Random isotopes in a harmonic comb: the zero-point energy

Atoms of mass 1 (A) and 3 (B) on the infinite comb (a backbone of A sites, each with one B site hanging from it) have one displacement x each. An A site (1/2 of all) has 2 backbone bonds and 1 tooth bond, and a B site has 1 tooth bond. A bond costs ½K(x_i − x_j)², with K = 1 (backbone) and 1 (tooth). Independently, with probability 1/2, each atom has its mass multiplied by 1/2.
Bound the quantum ground-state energy per atom, e, with ħ = 1.

Bounds and ranges, including those in percent, are rounded outwards (lower ends down, upper ends up). Gaps and other percentages come from the printed bounds.

Let ξ = 1 or 2 be the factor on an atom's inverse mass, so that ξ_k = ⟨ξᵏ⟩ = 3/2, 5/2, 9/2, 17/2. With D the force-constant matrix in mass-weighted coordinates, e = ½ tr √D per atom. This is 0.532407 to 0.532450 if every ξ = 1, and 0.752937 to 0.752998 if every ξ = 2. It is jointly concave in the ξ's and, as a trace norm, jointly convex in their square roots. By Jensen's inequality, the uniform crystal with ξ = 3/2 gives e ≤ 0.65212, and that with ξ = 1.457 ≤ ⟨√ξ⟩² gives e ≥ 0.64264. The latter is also the energy of two pure domains, up to rounding, and in that form e ≥ 1/2 × 0.532407 + 1/2 × 0.752937 ≥ 0.64267.

At most μ₀ = 1 mode per atom can have ω > 0. The moments μ_k = tr Dᵏ per atom are sums over closed walks on the atoms. Staying has the weight 3/m on A and 1/m on B, and stepping along a bond −K/m. Using one atom j times brings a factor ξ_j:
μ₁ = (5/3)ξ₁ = 5/2
μ₂ = (41/9)ξ₂ + (4/3)ξ₁² = 259/18
μ₃ = (365/27)ξ₃ + (32/3)ξ₁ξ₂ = 605/6
μ₄ = (3281/81)ξ₄ + (1136/27)ξ₁ξ₃ + (178/9)ξ₂² + (10/3)ξ₁²ξ₂ = 249695/324

Now 2e sums ω over the modes, and μ_k sums ω²ᵏ. By Hölder's inequality, e ≤ ½√(μ₀μ₁) ≤ 0.7906 and e ≥ ½√(μ₁³/μ₂) ≥ 0.5210. Polynomials that are nonnegative for ω ≥ 0 and have no odd power beyond ω, summed over the modes, do better:
(ω − 1)²(ω − 2.5)²(ω² + 7ω + 14.75) = ω⁶ − 17ω⁴ + 138.1875ω² − 214.375ω + 92.1875 ≥ 0, so 428.75e ≤ 92.1875μ₀ + 138.1875μ₁ − 17μ₂ + μ₃, or e ≤ 0.6855.
ω(ω − 1.5)²(ω − 3)²(44ω³ + 396ω² + 1251ω + 1458) = 44ω⁸ − 1026ω⁶ + 8322.75ω⁴ − 33716.25ω² + 29524.5ω ≥ 0, so 59049e ≥ 33716.25μ₁ − 8322.75μ₂ + 1026μ₃ − 44μ₄, or e ≥ 0.5771.

Such polynomials with n double roots need the moments up to μ_2n, and the best roots are Gauss nodes. The moments are exact, from an expansion in the fluctuations of ξ with the listed number of terms.
n | μ_2n/μ_(2n−1) | terms | e ≥ | e ≤ | gap/upper bound | seconds from n − 1 to n
2 | 7.64 | 76 | 0.582 | 0.682 | 15% | 0.003
3 | 8.29 | 240 | 0.605 | 0.658 | 8.1% | 0.003
4 | 8.62 | 692 | 0.6215 | 0.6510 | 4.5% | 0.005
5 | 8.83 | 1862 | 0.6320 | 0.6487 | 2.6% | 0.008
6 | 8.98 | 4860 | 0.6366 | 0.6478 | 1.7% | 0.02
8 | 9.19 | 30556 | 0.6389 | 0.6458 | 1.1% | 0.1
10 | 9.32 | 181648 | 0.6409 | 0.6450 | 0.64% | 0.7
12 | 9.41 | 1048240 | 0.64176 | 0.64461 | 0.44% | 6
13 | 9.44 | 2500904 | 0.64191 | 0.64438 | 0.38% | 14
The moments haven't caught up with the lower bound from uniform crystals, and 0.64267 ≤ e ≤ 0.64438.

The random mixture lies at most 0.27% above two pure domains. At other probabilities, with n = 12 or the domains for the lower bound:
probability | μ₁ | μ₂ | e ≥ | e ≤ | excess over domains
0.1 | 11/6 | 3391/450 | 0.55446 (domains) | 0.55580 | at most 0.25%
0.25 | 25/12 | 181/18 | 0.58753 (domains) | 0.58927 | at most 0.30%
0.75 | 35/12 | 170/9 | 0.69780 (domains) | 0.69941 | at most 0.24%
0.9 | 19/6 | 9751/450 | 0.73088 (domains) | 0.73204 | at most 0.16%